Where are the electrons of Os²⁴⁺?

Os²⁴⁺ (tellurium-like osmium) has 52 electrons and a fixed nucleus, with H = Σᵢ(−½∇ᵢ² − 76/rᵢ) + W (continuum, nonrelativistic, atomic units), where W sums 1/rᵢⱼ over 1326 pairs. Let n count the electrons within R of the nucleus. Bound ⟨n⟩ in an exact ground state, of energy E, for R = 0.027, 0.093, 0.27, 0.55 and 0.76 bohr.

Bounds are rounded outwards (lower ones down, upper ones up). The gap and percentages come from the printed numbers.

The Hartree–Fock determinant [Kr] 4d¹⁰ 4f⁶ ⁷F gives E ≤ −16044. So for any number t, a lower bound L on H + tn gives, in the ground state, t⟨n⟩ ≥ L − E ≥ L + 16044. Smearing the 52 electrons to Gaussians of width s lowers their repulsion, and their difference from a screening charge (charges q shaped like exp(−r²/a²)) has a positive Coulomb energy. Dropping that square gives Onsager's inequality W ≥ Σᵢu(rᵢ) − D, with u(r) = maxₛ[Σq erf(r/√(a² + s²))/r − 1/(√(2π)s)] and D = ΣΣqq′/√(π(a² + a′²)). That leaves independent electrons, whose lowest levels we add up. At t = 0, (q, a) = (1.6, 0.019), (5.8, 0.054), (16.2, 0.14), (28.3, 0.38) gives D ≤ 4881.71 (the unrounded sum of self-energies near 53.8, 249, 748, 841 and cross terms near 183, 207, 134, 707, 483, 1277). At a few radii, with one term for each Gaussian and the smeared electron's self-energy last, adding the terms as rounded:

r | best s | u(r) | screened charge 76 − ru
0.01 | 0.013 | 74 + 117 + 130 + 84 − 31 = 374 | 72.3
0.02 | 0.016 | 60 + 111 + 129 + 84 − 25 = 359 | 68.8
0.05 | 0.025 | 31.2 + 88.8 + 123.4 + 83.4 − 16.0 = 310.8 | 60.5
0.1 | 0.039 | 16.0 + 56.0 + 108.5 + 81.7 − 10.2 = 252.0 | 50.8
0.2 | 0.066 | 8.0 + 29.0 + 75.5 + 75.9 − 6.0 = 182.4 | 39.5
0.5 | 0.15 | 3.20 + 11.60 + 32.38 + 51.88 − 2.66 = 96.40 | 27.8
1 | 0.38 | 1.60 + 5.80 + 16.19 + 28.06 − 1.05 = 50.60 | 25.4

Lower bounds on the filled levels of −½∇² − 76/r + u are 1s² −2529.79, 2s² −446.06, 2p⁶ −430.79, 3s² −125.73, 3p⁶ −118.34, 3d¹⁰ −104.20, 4s² −46.42, 4p⁶ −43.16, 4d¹⁰ −37.10, 4f⁶ −29.07, so E ≥ −11437.16 − 4881.71 ≥ −16319. That gap, 275 or 1.7% of the upper bound's size, gets divided by t, so t can't be small, while a large t distorts the atom.

The term tn is a barrier of radius R for t > 0, which bounds the count from below, and a well for t < 0, which bounds it from above. The screening is refitted each time. The table has the best t tried from a round series, and, if that gives information, a smaller and a larger one.

R | t | L | count
0.027 | 700 | −14975 | ≥ 1.5
0.027 | 1500 | −13646 | ≥ 1.5
0.027 | 3000 | −11933 | ≥ 1.3
0.027 | −500 | −17390 | ≤ 2.7
0.027 | −1000 | −18569 | ≤ 2.6
0.027 | −2000 | −21381 | ≤ 2.7
0.093 | 150 | −14894 | ≥ 7.6
0.093 | 300 | −13660 | ≥ 7.9
0.093 | 700 | −11617 | ≥ 6.3
0.093 | −100 | −17379 | ≤ 13.4
0.093 | −200 | −18543 | ≤ 12.5
0.093 | −500 | −22791 | ≤ 13.5
0.27 | 50 | −14951 | ≥ 21.8
0.27 | 100 | −13739 | ≥ 23.0
0.27 | 200 | −12220 | ≥ 19.1
0.27 | −30 | −17207 | ≤ 38.8
0.27 | −70 | −18534 | ≤ 35.6
0.27 | −150 | −21750 | ≤ 38.1
0.55 | 20 | −15449 | ≥ 29.7
0.55 | 50 | −14411 | ≥ 32.6
0.55 | 100 | −12947 | ≥ 30.9
0.55 | −700 | −52450 | ≤ 52.1 (no information)
0.76 | 15 | −15570 | ≥ 31.6
0.76 | 30 | −14907 | ≥ 37.9
0.76 | 70 | −13597 | ≥ 34.9
0.76 | −700 | −52686 | ≤ 52.4 (no information)

For the barrier of height 100 and radius 0.27, (q, a) = (1.8, 0.02), (7.3, 0.062), (9.8, 0.17), (32.7, 0.44) gives D ≤ 3915.97 and, per electron, the lower bounds 1s² −2475.02, 2s² −383.92, 2p⁶ −370.33, 3s² −81.39, 3p⁶ −72.31, 3d¹⁰ −54.26, 4s² −38.31, 4p⁶ −34.95, 4d¹⁰ −28.61, 4f⁶ −28.53, so H + tn ≥ −9822.70 − 3915.97 ≥ −13739. Hence ⟨n⟩ ≥ (−13739 + 16044)/100 ≥ 23.0. Keeping the screening of t = 0 would give only 21.1.

For the well of depth 70 and radius 0.27, (q, a) = (1.6, 0.019), (5.7, 0.053), (28.8, 0.17), (15.8, 0.35) gives D ≤ 5744.36 and, per electron, the lower bounds 1s² −2572.45, 2s² −489.90, 2p⁶ −474.34, 3s² −166.11, 3p⁶ −159.78, 3d¹⁰ −147.45, 4s² −47.28, 4p⁶ −44.25, 4f¹⁴ −43.77, 4d² −39.85, so H + tn ≥ −12788.68 − 5744.36 ≥ −18534. Hence ⟨n⟩ ≤ (−18534 + 16044)/(−70) ≤ 35.6. Keeping the screening of t = 0 would give only 36.9.

Taking the best rows, and that the count lies between 0 and 52:

R | subshells with ⟨r⟩ < R | determinant's count | certified count | enclosed charge 76 − ⟨n⟩
0.027 | 1s | 2.0 | 1.5 to 2.6 | 73.4 to 74.5
0.093 | 1s 2s 2p | 10.0 | 7.9 to 12.5 | 63.5 to 68.1
0.27 | 1s 2s 2p 3s 3p 3d | 28.3 | 23.0 to 35.6 | 40.4 to 53.0
0.55 | 1s 2s 2p 3s 3p 3d 4s 4p 4d 4f | 46.0 | 32.6 to 52.0 | 24.0 to 43.4
0.76 | 1s 2s 2p 3s 3p 3d 4s 4p 4d 4f | 51.0 | 37.9 to 52.0 | 24.0 to 38.1

The intervals span 55%, 46%, 45%, 42% and 28% of the determinant's counts. On average at most 14.1 electrons lie beyond 0.76 bohr.